Handy–Bessis bounds for the potential 2/r − 5r inside a hard wall at r = 6 (five dimensions, ℓ = 2)

A particle in five dimensions has H = p² + V(r) inside a hard wall at r = 6, with V = 2/r − 5r and ħ = 2m = 1. Its angular momentum is ℓ = 2. Bound the lowest level of this sector, E₀.

Bounds, including derived ones, are rounded outwards (lower ones down, upper ones up). Widths and widening factors come from the printed numbers.

The reduced radial function u obeys −u″ + Uu = Eu, with U = 12r⁻² + 2r⁻¹ − 5r, and vanishes at the origin like r⁴. The lowest state has no node, so μₜ = ∫rᵗ Gu dr, with G = r⁴, are the moments of a positive measure. For a test function Gh, (H − E)Gh = GR with
  R = −h″ − 8r⁻¹h′ + (−5r + 2r⁻¹ − E)h.
At E = E₀, ∫GRu dr = −σh(6), where σ = r⁴ |u′| at r = 6. Taking h = rᵗ gives
  −5μₜ₊₁ − Eμₜ + 2μₜ₋₁ − t(t + 7)μₜ₋₂ + σ·6ᵗ = 0
With μ₀ = 1, in terms of E, μ₁ and μ₋₁,
  σ = E + 5μ₁ − 2μ₋₁
  μ₂ = 0.4 + 1.2E + 6μ₁ − 0.2Eμ₁ − 4μ₋₁
  μ₃ = −3.6 + 7.12E − 0.24E² + 36.4μ₁ − 1.2Eμ₁ + 0.04E²μ₁ − 14.4μ₋₁ + 0.8Eμ₋₁
  μ₄ = 0.16 + 44.4E − 1.424E² + 0.048E³ + 212.4μ₁ − 7.36Eμ₁ + 0.24E²μ₁ − 0.008E³μ₁ − 88μ₋₁ + 2.88Eμ₋₁ − 0.16E²μ₋₁

Their Hankel matrix must be positive, also when weighted by 6r⁻¹ − 1. For instance,
  μ₂ − μ₁² = 0.4 + 1.2E + 6μ₁ − 0.2Eμ₁ − 4μ₋₁ − μ₁² ≥ 0
  μ₁μ₃ − μ₂² = −0.16 − 0.96E − 1.44E² − 8.4μ₁ − 7.12Eμ₁ + 0.24E²μ₁ + 3.2μ₋₁ + 9.6Eμ₋₁ + 0.4μ₁² + 1.2Eμ₁² + 33.6μ₁μ₋₁ − 0.8Eμ₁μ₋₁ − 16μ₋₁² ≥ 0
Where that fails, some h has R > 0 and is not negative at a wall, which the integral above forbids at E₀. At E = −23.7,
  h = −r³ + 10r² − 30r + 36.4
  h′ = −3r² + 20r − 30
  h″ = −6r + 20
  R = 5r⁴ − 73.7r³ + 385r² − 843r + 622.68 + 312.8r⁻¹
R is positive for 0 < r < 6, with minimum 1.3 at r ≈ 5.35. As h > 0 too, the local energy E + R/h exceeds E, and E₀ > −23.7 (Barta).
At E = −22.33,
  h = −r⁷ + 34r⁶ − 489.4r⁵ + 3871r⁴ − 18203.7r³ + 50997r² − 78948.7r + 52189.805
  h′ = −7r⁶ + 204r⁵ − 2447r⁴ + 15484r³ − 54611.1r² + 101994r − 78948.7
  h″ = −42r⁵ + 1020r⁴ − 9788r³ + 46452r² − 109222.2r + 101994
  R = 5r⁸ − 192.33r⁷ + 3204.22r⁶ − 30117.302r⁵ + 173827.13r⁴ − 624367.621r³ + 1326775.11r² − 1375768.496r + 89554.94565 + 735969.21r⁻¹
R is positive for 0 < r < 6, with minimum 0.023 at r ≈ 5.29. Also h > 0, so E₀ > −22.33.
At E = −22.15,
  h = −r⁵ + 22.5r⁴ − 198.4r³ + 860r² − 1843.4r + 1570.82
  h′ = −5r⁴ + 90r³ − 595.2r² + 1720r − 1843.4
  h″ = −20r³ + 270r² − 1190.4r + 1720
  R = 5r⁶ − 134.65r⁵ + 1488.375r⁴ − 8589.56r³ + 26879.2r² − 41013.41r + 15626.863 + 17888.84r⁻¹
R is positive for 0 < r < 6, with minimum 0.10 at r ≈ 5.61. Here h(6) = 0.02, and h changes sign at r ≈ 3.31 and just inside the wall. Kept only where h < 0, so that hR < 0, the test function is a trial state of energy below E, so E₀ < −22.15.
At E = −22.2,
  h = r⁷ − 20r⁶ + 2930r⁴ − 30354r³ + 138330r² − 306030r + 268668.2
  h′ = 7r⁶ − 120r⁵ + 11720r³ − 91062r² + 276660r − 306030
  h″ = 42r⁵ − 600r⁴ + 35160r² − 182124r + 276660
  R = −5r⁸ + 122.2r⁷ − 442r⁶ − 14788r⁵ + 218376r⁴ − 1359648.8r³ + 4411448r² − 6949927r + 2862434.04 + 2985576.4r⁻¹
R is positive for 0 < r < 6, with minimum 1.1 at r ≈ 5.64. Here h(6) = 0.2, and h changes sign at r ≈ 3.53 and just inside the wall, so E₀ < −22.2.
The table has the best bounds found as more moments are used, each with an exactly checked h. Diagonalization guides the search for E. The interval's width is relative to the first excitation energy in this sector, E₁ − E₀ ≈ 5.37.

moments up to | matrix size | E₀ | width | seconds
r² | 2 | ≥ −24.3 | — | 0.02
r⁴ | 3 | [−23.3, −19.3] | 0.74 | 0.03
r⁶ | 4 | [−22.50, −22.19] | 0.058 | 0.03
r⁸ | 5 | [−22.323, −22.22] | 0.019 | 0.04
r¹⁰ | 6 | [−22.302, −22.291] | 0.0020 | 0.04
r¹² | 7 | [−22.29729, −22.29668] | 1.1×10⁻⁴ | 0.05
r¹⁴ | 8 | [−22.29689, −22.29673] | 3.0×10⁻⁵ | 0.06
r¹⁶ | 9 | [−22.2968279, −22.2968227] | 9.7×10⁻⁷ | 0.08
r²⁰ | 11 | [−22.29682571, −22.29682563] | 1.5×10⁻⁸ | 0.1

With moments up to r⁶: leaving out the matrix weighted by 6r⁻¹ − 1 widens the interval to [−23.5, −21.2], by a factor of 7.4.

E₀ is concave in the coefficient of r⁻¹ in V, with slope ⟨r⁻¹⟩. The same method gives E₀ ≥ −22.4151299 at 1.4 and E₀ ≥ −22.1785574 at 2.6. The chords to E₀ ≤ −22.29682563 at 2 put ⟨r⁻¹⟩ in [0.197113, 0.197174], and diagonalization gives 0.197144.

Let E* be the lowest level for ℓ = 3. With test functions r⁵ h, and now μₜ = ∫rᵗ r⁵ u dr and σ = r⁵ |u′| at r = 6,
  R = −h″ − 10r⁻¹h′ + (−5r + 2r⁻¹ − E)h
  −5μₜ₊₁ − Eμₜ + 2μₜ₋₁ − t(t + 9)μₜ₋₂ + σ·6ᵗ = 0
  σ = E + 5μ₁ − 2μ₋₁
  μ₂ = 0.4 + 1.2E + 6μ₁ − 0.2Eμ₁ − 4.4μ₋₁
  μ₃ = −4.4 + 7.12E − 0.24E² + 36.4μ₁ − 1.2Eμ₁ + 0.04E²μ₁ − 14.4μ₋₁ + 0.88Eμ₋₁
At E = −22.2,
  h = r⁵ − 254r³ + 2484r² − 8948r + 11352.1
  h′ = 5r⁴ − 762r² + 4968r − 8948
  h″ = 20r³ − 1524r + 4968
  R = −5r⁶ + 22.2r⁵ + 1272r⁴ − 18128.8r³ + 99376.8r² − 241294.1r + 179472.62 + 112184.2r⁻¹
R is positive for 0 < r < 6, with minimum 0.42 at r ≈ 5.28. Also h > 0, so E* > −22.2.
At E = −21.8,
  h = −r⁵ + 21r⁴ − 170r³ + 664r² − 1260r + 936.02
  h′ = −5r⁴ + 84r³ − 510r² + 1328r − 1260
  h″ = −20r³ + 252r² − 1020r + 1328
  R = 5r⁶ − 126.8r⁵ + 1305.8r⁴ − 6914r³ + 19343.2r² − 24700.1r + 3277.236 + 14472.04r⁻¹
R is positive for 0 < r < 6, with minimum 0.13 at r ≈ 5.56. Here h(6) = 0.02, and h changes sign at r ≈ 3.01 and just inside the wall, so E* < −21.8.
Moments up to r²⁰ put E* in [−21.98425459, −21.98425455], and E* − E₀ in [0.31257104, 0.31257116].